A stack of two layers of electrons

Fermions with the Coulomb interaction fill parallel planes, each with density 1/(πr_s²) and a neutralizing background in that plane, with no tunnelling. In Hartree units, we bound the ground-state energy per particle, ε, for d = 0.4, 1.5 and 3.

Layer | Height z | Charge | r_s | Flavours | Principal masses
1 | 0 | −1 | 0.6 | 1 | 2, 10
2 | d | −1 | 1.5 | 1 | 0.5

Bounds on ε are rounded outwards (lower ones down, upper ones up). Gaps and the trial's gain come from the printed numbers.

A layer with ν flavours has kinetic energy at least t = 1/(ν m r_s²), and its Fermi sea has the exchange energy −8/(3π√ν r_s), with m the masses' geometric mean and exchange reduced by the ellipse. From above, each layer is independently a sea, a polarized sea or a crystal (a polarized determinant of Gaussians on a triangular lattice). Let x be its share of the particles.

Layer | Share x | t | Exchange | Best state | Kinetic | Potential
1 | 25/29 | 0.62113 | −1.36 | sea | 0.621 | −1.359
2 | 4/29 | 0.88889 | −0.566 | sea | 0.889 | −0.566
So Σxt = 0.6581 and ε ≤ −0.59.

From below (Onsager, Lieb–Narnhofer), smear each charge of layer i, and its background, over a ball of radius Rᵢ, and let zᵢⱼ be the layers' distances. By Newton's theorem that can only lower repulsion. The smeared energy is positive, once the self-energies 3x/(5R) are added. A sheet's potential is −2πn|z|, so unsmearing the backgrounds costs xᵢ⟨|zᵢⱼ + h − h′| − zᵢⱼ⟩/r_s,j² for each ordered pair of layers, h and h′ being heights in their balls. Within a layer that's 18xR/(35r_s²). For hollow shells 3/5 and 18/35 become 1/2 and 2/3.

d = 0.4 | 1 | 2
R | 0.62 | 0.7
R/r_s | 1.0 | 0.47
self-energy | 0.8343 | 0.1182
own background | 0.7635 | 0.0221
The overlap 1–2 (0.62 + 0.7 > 0.4) costs 0.0583. So ε ≥ 0.6581 − 0.9525 − 0.7856 − 0.0583, which certifies −1.14.

d = 1.5 | 1 | 2
R | 0.65 | 1.4
R/r_s | 1.1 | 0.93
self-energy | 0.7958 | 0.0591
own background | 0.8005 | 0.0441
The overlap 1–2 (0.65 + 1.4 > 1.5) costs 0.0014. So ε ≥ 0.6581 − 0.8549 − 0.8446 − 0.0014, which certifies −1.05.

d = 3 | 1 | 2
R | 0.65 | 1.62
R/r_s | 1.1 | 1.1
self-energy | 0.7958 | 0.0511
own background | 0.8005 | 0.0511
No two layers' balls overlap. So ε ≥ 0.6581 − 0.8469 − 0.8516, which certifies −1.05.

ε ≥ | d = 0.4 | d = 1.5 | d = 3
equal shells | −1.22 (R = 0.5) | −1.16 (R = 0.55) | −1.16 (R = 0.55)
unequal shells | −1.22 | −1.11 | −1.11
unequal balls | −1.14 | −1.05 | −1.05
best gap/1.25, the trial's gain over Σxt | 44% | 37% | 37%